28 free fermions in an octomino

· · · A
B C D E
F G H ·

A to H are unit squares. Spinless fermions fill the lowest 28 levels λₙ of the continuum −∇² in their union, which has hard walls. Bound each level and the total energy. Which level is sin πx sin πy?

Bounds are rounded outwards (lower ones down, upper ones up). Gaps and percentages come from the printed bounds.

With area 8, the Li–Yau bound on the sum is 2π×28²/8 ≥ 615.7. Cutting the region into rectangles, and freeing each side that isn't entirely wall, lowers every level. A rectangle's levels are π² times the sum of (half-waves/length)² along x and y:

piece | size | hard on | levels/π²
AE | 1×2 | right, bottom, top | (1/2)² + (1/2)² = 1/2; (1/2)² + 1 = 5/4; (1/2)² + (3/2)² = 5/2; (3/2)² + (1/2)² = 5/2; (3/2)² + 1 = 13/4; (1/2)² + 2² = 17/4; (3/2)² + (3/2)² = 9/2; too high: (3/2)² + 2² = 25/4
BCDFGH | 3×2 | left, bottom, top | (1/6)² + (1/2)² = 5/18; (1/2)² + (1/2)² = 1/2; (5/6)² + (1/2)² = 17/18; (1/6)² + 1 = 37/36; (1/2)² + 1 = 5/4; (7/6)² + (1/2)² = 29/18; (5/6)² + 1 = 61/36; (1/6)² + (3/2)² = 41/18; (7/6)² + 1 = 85/36; (1/2)² + (3/2)² = 5/2; (3/2)² + (1/2)² = 5/2; (5/6)² + (3/2)² = 53/18; (3/2)² + 1 = 13/4; (7/6)² + (3/2)² = 65/18; (11/6)² + (1/2)² = 65/18; (1/6)² + 2² = 145/36; (1/2)² + 2² = 17/4; (11/6)² + 1 = 157/36; (3/2)² + (3/2)² = 9/2; (5/6)² + 2² = 169/36; (13/6)² + (1/2)² = 89/18; too high: (7/6)² + 2² = 193/36

Hard partitions raise every level:

piece | size | levels/π²
AE | 1×2 | 1 + (1/2)² = 5/4; 1 + 1 = 2; 1 + (3/2)² = 13/4; 2² + (1/2)² = 17/4; 1 + 2² = 5; 2² + 1 = 5; too high: 2² + (3/2)² = 25/4
BCDFGH | 3×2 | (1/3)² + (1/2)² = 13/36; (2/3)² + (1/2)² = 25/36; (1/3)² + 1 = 10/9; 1 + (1/2)² = 5/4; (2/3)² + 1 = 13/9; 1 + 1 = 2; (4/3)² + (1/2)² = 73/36; (1/3)² + (3/2)² = 85/36; (2/3)² + (3/2)² = 97/36; (4/3)² + 1 = 25/9; (5/3)² + (1/2)² = 109/36; 1 + (3/2)² = 13/4; (5/3)² + 1 = 34/9; (4/3)² + (3/2)² = 145/36; (1/3)² + 2² = 37/9; 2² + (1/2)² = 17/4; (2/3)² + 2² = 40/9; 1 + 2² = 5; 2² + 1 = 5; (5/3)² + (3/2)² = 181/36; (7/3)² + (1/2)² = 205/36; (4/3)² + 2² = 52/9; too high: 2² + (3/2)² = 25/4

Crouzeix–Raviart levels μₙ on triangles of diameter at most h give 1/λₙ ≤ 1/μₙ + (0.1893h)² (Liu). This proves λ₃₁ ≥ 61.4, which lets the Lehmann–Goerisch method turn 30 piecewise polynomial Ritz functions into lower bounds. Level by level, there are four lower bounds and two upper ones:

n | ≥ cut | ≥ enclosing 4×3 box | ≥ Liu | ≥ Lehmann | ≤ Ritz | ≤ partitioned
1 | 2.74 | 1.71 | 3.48 | 3.49359 | 3.49360 | 3.57
2 | 4.93 | 3.56 | 6.44 | 6.46840 | 6.46842 | 6.86
3 | 4.93 | 5.00 | 9.40 | 9.45687 | 9.45689 | 10.97
4 | 9.32 | 6.64 | 11.00 | 11.03348 | 11.03349 | 12.34
5 | 10.14 | 6.85 | 12.15 | 12.19400 | 12.19401 | 12.34
6 | 12.33 | 9.93 | 13.97 | 14.02487 | 14.02488 | 14.26
7 | 12.33 | 10.48 | 16.57 | 16.64972 | 16.64974 | 19.74
8 | 15.90 | 10.96 | 19.64 | 19.73920 | 19.73921 | 19.74
9 | 16.72 | 12.33 | 19.75 | 19.84895 | 19.84897 | 20.02
10 | 22.48 | 14.25 | 23.14 | 23.24770 | 23.24772 | 23.31
11 | 23.30 | 15.42 | 24.97 | 25.13003 | 25.13005 | 26.60
12 | 24.67 | 16.51 | 26.31 | 26.47329 | 26.47331 | 27.42
13 | 24.67 | 18.16 | 28.25 | 28.44986 | 28.44989 | 29.89
14 | 24.67 | 19.73 | 30.60 | 30.87547 | 30.87553 | 32.08
15 | 24.67 | 19.80 | 31.01 | 31.23361 | 31.23364 | 32.08
16 | 29.06 | 20.01 | 32.86 | 33.14410 | 33.14415 | 37.29
17 | 32.07 | 23.09 | 37.48 | 37.82667 | 37.82675 | 39.76
18 | 32.07 | 23.30 | 38.68 | 39.07414 | 39.07426 | 40.58
19 | 35.64 | 25.29 | 40.15 | 40.46120 | 40.46143 | 41.95
20 | 35.64 | 26.59 | 40.65 | 41.00853 | 41.00876 | 41.95
21 | 39.75 | 27.41 | 43.17 | 43.53759 | 43.53789 | 43.87
22 | 41.94 | 28.03 | 44.54 | 44.97401 | 44.97432 | 49.35
23 | 41.94 | 29.88 | 45.78 | 46.25691 | 46.25722 | 49.35
24 | 43.04 | 31.32 | 48.81 | 49.34765 | 49.34812 | 49.35
25 | 44.41 | 32.07 | 48.81 | 49.34765 | 49.34812 | 49.35
26 | 44.41 | 32.96 | 48.87 | 49.46761 | 49.46787 | 49.63
27 | 46.33 | 32.96 | 52.86 | 53.51641 | 53.51748 | 56.21
28 | 48.79 | 34.61 | 55.08 | 55.74829 | 55.75005 | 57.03

Below, bracketing sums the cut and partitioned columns, and the finer Liu row and the last row sum theirs. The other rows are separate runs. Rows with a polynomial degree use Lehmann–Goerisch and Ritz, on meshes that are plain or graded towards the re-entrant corners. Liu's totals are compared with the last upper bound.

method | size | total ≥ | total ≤ | gap/upper | time
bracketing | 2 and 2 pieces | 748 | 897 | 17% | –
Liu, h = 0.25 | 740 edges | 758.6 | – | 12% | 0.1 s
Liu, h = 0.063 | 12176 edges | 854.4 | – | 0.89% | 3.8 s
degree 2 | 229 functions | no bound, as Ritz value 30 is 62.68 | 882.9 | – | 30 ms
degree 3 | 535 functions | 853 | 864 | 1.3% | 0.1 s
degree 3, graded | 739 functions | 856.4 | 863.6 | 0.83% | 0.1 s
degree 5, graded | 2691 functions | 862.0298 | 862.0358 | 0.00070% | 0.5 s

The function sin πx sin πy vanishes on every grid line, so 2π² = 19.739… is an exact level. Only the enclosure of λ₈ contains it, so it is that level, and simple. It has 8 nodal domains, which is all that Courant's theorem allows.